Weighted Anderson clusters for the spin-(3/2, 3/2, ½) Heisenberg chain of edge-sharing pentagons

Each cell n ∈ ℤ has spins aₙ, bₙ and cₙ of lengths 3/2, 3/2 and ½ (ħ = 1), and

H = Σₙ [−aₙ·bₙ₊₁ + bₙ·cₙ + cₙ·aₙ₊₁ + 1.5 aₙ·bₙ].

Bound the ground-state energy per cell, e, by sharing each coupling among its copies in a finite cluster, equally and then optimally.

Gaps and percentage ranges come from the printed, rounded bounds, and the ranges are rounded outwards (lower ends down, upper ends up).

If the translates of K add up to H, then e is at least K's lowest level. All bounds are verified and rounded outwards. On the consecutive sites a₁, b₁, c₁, a₂, b₂, c₂ (written a₁…c₂), equal shares give

K = −a₁·b₂ + (1/2) (b₁·c₁ + b₂·c₂) + c₁·a₂ + (3/4) (a₁·b₁ + a₂·b₂).

The lowest sectors of K begin at −8.9102 for total spin 0 (13 multiplets), −8.524 for 1 (33), −7.743 for 2 (41) and −6.559 for 3 (37). So e ≥ −8.911.

The lowest multiplet has ⟨b₁·c₁⟩ = −0.81 and ⟨b₂·c₂⟩ = −1.08; ⟨a₁·b₁⟩ = −3.31 and ⟨a₂·b₂⟩ = −3.09. To first order, moving part of a positive coupling to a copy with a higher mean raises the level. Optimizing and rounding gives

K = −a₁·b₂ + 0.5 b₁·c₁ + 0.5 b₂·c₂ + c₁·a₂ + 1.5 a₂·b₂.

The lowest sectors of K begin at −8.8514 for total spin 0, −8.783 for 1, −8.624 for 2 and −8.259 for 3. So e ≥ −8.852. This cluster's −8.846 in the table below uses the shares before rounding.

Matrix-product states of bond dimension χ give e ≤ −8.063 (χ = 2), −8.274 (χ = 4), −8.362 (χ = 8), −8.383 (χ = 16), −8.388 (χ = 32) and −8.390 (χ = 48). For 7 of the 8 clusters tried, picked by their results, the table has the lower bound with equal shares, that level's total spin, and the bound with optimized shares. A gap is the distance to −8.390 as a fraction of |e| ≈ 8.390.

cluster | spins | states | equal shares | total spin | gap | optimized | gap | time
a₁…b₂ | 5 | 512 | −8.846 | ½ | 5.4% | −8.846 | 5.4% | 0.02 s
a₁…c₂ | 6 | 1024 | −8.911 | 0 | 6.2% | −8.846 | 5.4% | 0.05 s
c₁…c₃ | 7 | 2048 | −8.723 | ½ | 4.0% | −8.722 | 4.0% | 0.05 s
a₁…a₃ | 7 | 4096 | −8.740 | 3/2 | 4.2% | −8.680 | 3.5% | 0.1 s
b₁…b₃ | 7 | 4096 | −8.740 | 3/2 | 4.2% | −8.680 | 3.5% | 0.2 s
a₁…b₃ | 8 | 16384 | −8.715 | 0 | 3.9% | −8.623 | 2.8% | 0.8 s
b₁…c₃ | 8 | 8192 | −8.692 | 1 | 3.6% | −8.652 | 3.1% | 0.3 s

So −8.623 ≤ e ≤ −8.390. The lower bound comes from the row a₁…b₃, whose shares are listed below. On a₁…a₃ optimizing gains 0.060. With the rest kept equal, reweighting bₙ·cₙ and cₙ·aₙ₊₁ alone recovers 42% of the unrounded gain; aₙ·bₙ alone, 6% (separate gains need not add up).

On a₁…b₃, the rounded shares below, listed from left to right, prove e ≥ −8.623. At the optimum, some state of the lowest level gives all copies of a term one mean. The means are uncertified.

term | copies' means at equal shares | new shares | common mean at the optimum | trial state
aₙ·bₙ₊₁ | 2.00, 2.00 | −0.5, −0.5 | 1.993 | 1.894
bₙ·cₙ | −0.97, −0.93 | 0.3, 0.7 | −0.942 | −0.913
cₙ·aₙ₊₁ | −0.93, −0.97 | 0.7, 0.3 | −0.942 | −0.913
aₙ·bₙ | −3.27, −3.06, −3.27 | 0.17, 1.16, 0.17 | −3.163 | −3.114

The classical energy is −7.125, so fluctuations deepen it by 17.7 to 21.1%. Linear spin-wave theory gives −8.2536, above [−8.623, −8.390].

With coupling J on aₙ·bₙ, the cluster a₁…c₂ has these rounded best shares. The upper bounds use χ ≤ 16.

J | equal-share bound | shares of bₙ·cₙ | aₙ·bₙ | e ≥ | e ≤
0.375 | −5.419 | 1, 0 | 0.1875, 0.1875 | −5.348 | −5.074
0.75 | −6.554 | 0.75, 0.25 | 0.25, 0.5 | −6.491 | −6.124
2.25 | −11.346 | 0.25, 0.75 | 0.25, 2 | −11.283 | −10.772
3 | −13.837 | 0.75, 0.25 | 1, 2 | −13.774 | −13.245